An electron around a charged core in a spherical shell with a Robin wall: local-energy bounds

In effective atomic units, H = −½∇² − 1/r acts in the 3D continuum region 3 < r < 9, with ∂ψ/∂r = 0.25ψ at r = 3 and ψ = 0 at r = 9. Bound E, the lowest level with ℓ = 0, from both sides. Levels are counted within that sector.

Bounds, including intermediate ones, are rounded outwards (lower ones down, upper ones up). Gaps and shortfalls come from the printed numbers.

Since −1/r ≥ −1/3, and the lowest level without it is at least 0.08805, E ≥ −0.2453.

Put r = 3 + 6x and write the radial function as f(x)/r. On 0 < x < 1,
  Hf = [−(1 + 2x)f″ − 24f]/(72 + 144x).
The boundary conditions are f′(0) = (7/2)f(0) and f(1) = 0. If f > 0 inside, E lies between the extremes of the local energy e = Hf/f (Barta). For e to stay finite, f needs f″(1) = 0.

For f = a₀ + a₁x + a₂x² + a₃x³ that means 7a₀ − 2a₁ = 0, a₀ + a₁ + a₂ + a₃ = 0 and a₂ + 3a₃ = 0, so f = 4 + 14x − 27x² + 9x³ = (1 − x)(4 + 18x − 9x²). Then e = (−7 − 54x + 36x²)/(48 + 312x + 324x² − 216x³), which is least near x = 0.04 and greatest at x = 1, so −0.1493 ≤ E ≤ −25/468.

Degree 4 allows:
  f = (1 − x)(2 + 9x − 9x² + 3x³) = 2 + 7x − 18x² + 12x³ − 3x⁴,
  f′ = 7 − 36x + 36x² − 12x³,
  f″ = −36 + 72x − 36x²,
  (72 + 144x)·Hf = −12 − 168x + 324x² − 216x³ + 72x⁴,
  e = (−1 − 15x + 12x² − 6x³)/(12 + 78x + 54x² − 90x³ + 36x⁴).
Expand both polynomials in x^j(1 − x)^(4 − j):
j | numerator | denominator | ratio
0 | −1 | 12 | −0.0833
1 | −19 | 126 | −0.1508
2 | −39 | 360 | −0.1083
3 | −31 | 300 | −0.1033
4 | −10 | 90 | −0.1111
The denominators are positive, so f has no other zero and e is a weighted mean of the ratios. Rows 1 and 0 prove −0.1508 ≤ E ≤ −0.0833. Subdivision sharpens that to −0.1227 ≤ E ≤ −0.0833, with e least near x = 0.19.

Degree 9 does better:
  f = (1 − x)(14 + 63x − 47x² − 61x³ + 153x⁴ − 150x⁵ + 86x⁶ − 28x⁷ + 4x⁸) = 14 + 49x − 110x² − 14x³ + 214x⁴ − 303x⁵ + 236x⁶ − 114x⁷ + 32x⁸ − 4x⁹,
  f′ = 49 − 220x − 42x² + 856x³ − 1515x⁴ + 1416x⁵ − 798x⁶ + 256x⁷ − 36x⁸,
  f″ = −220 − 84x + 2568x² − 6060x³ + 7080x⁴ − 4788x⁵ + 1792x⁶ − 288x⁷,
  (72 + 144x)·Hf = −116 − 652x + 240x² + 1260x³ − 96x⁴ − 2100x⁵ + 2120x⁶ − 560x⁷ − 192x⁸ + 96x⁹,
  e = (−29 − 192x − 132x² + 183x³ + 159x⁴ − 366x⁵ + 164x⁶ + 24x⁷ − 24x⁸)/(252 + 1638x + 1422x² − 2790x³ + 558x⁴ + 2808x⁵ − 3852x⁶ + 2592x⁷ − 936x⁸ + 144x⁹).
Expand both polynomials in x^j(1 − x)^(9 − j):
j | numerator | denominator | ratio
0 | −29 | 252 | −0.11508
1 | −453 | 3906 | −0.11598
2 | −2712 | 23598 | −0.11492
3 | −8553 | 74196 | −0.11528
4 | −15921 | 137160 | −0.11608
5 | −18540 | 159930 | −0.11593
6 | −13858 | 119826 | −0.11565
7 | −6537 | 56412 | −0.11588
8 | −1776 | 15300 | −0.11608
9 | −213 | 1836 | −0.11601
Rows 8 and 2 prove −0.11608 ≤ E ≤ −0.11492.

The next level in the sector is Δ ≈ 0.312 higher. Polynomials fitted to flatten e about a numerical solution's energy, checked exactly, give:
degree | lower | upper | gap/Δ | seconds
5 | −0.125 | −0.103 | 0.071 | 0.009
7 | −0.1165 | −0.1147 | 0.0058 | 0.01
9 | −0.115614 | −0.115569 | 1.4e-4 | 0.01
11 | −0.1155921 | −0.1155909 | 3.8e-6 | 0.02
14 | −0.115591516 | −0.115591505 | 3.5e-8 | 0.03

At E ≈ −0.11559 the eigenfunction's series begins 1 + 3.5x − 7.84x² − 1.15x³ + 16.2x⁴ − 25.1x⁵, and f/14 begins 1 + 3.5x − 7.86x² − x³ + 15.3x⁴ − 21.6x⁵. The printed f of degree 9 has ⟨r⟩ ≈ 5.015, against 5.016 for the eigenfunction (both uncertified). Its bounds are 0.0037 Δ apart, while its mean energy is only 3.2e-7 Δ above E (from unrounded values). The comparison bound falls short of the best upper bound by 0.42 Δ (potential's minimum).

Local-energy bounds on the lowest level at four values of ℓ:
ℓ | lower | upper
0 | −0.11560 | −0.11559
1 | −0.06988 | −0.06987
2 | 0.01391 | 0.01392
3 | 0.12317 | 0.12318
So E lies below every level of ℓ = 1, 2 and 3.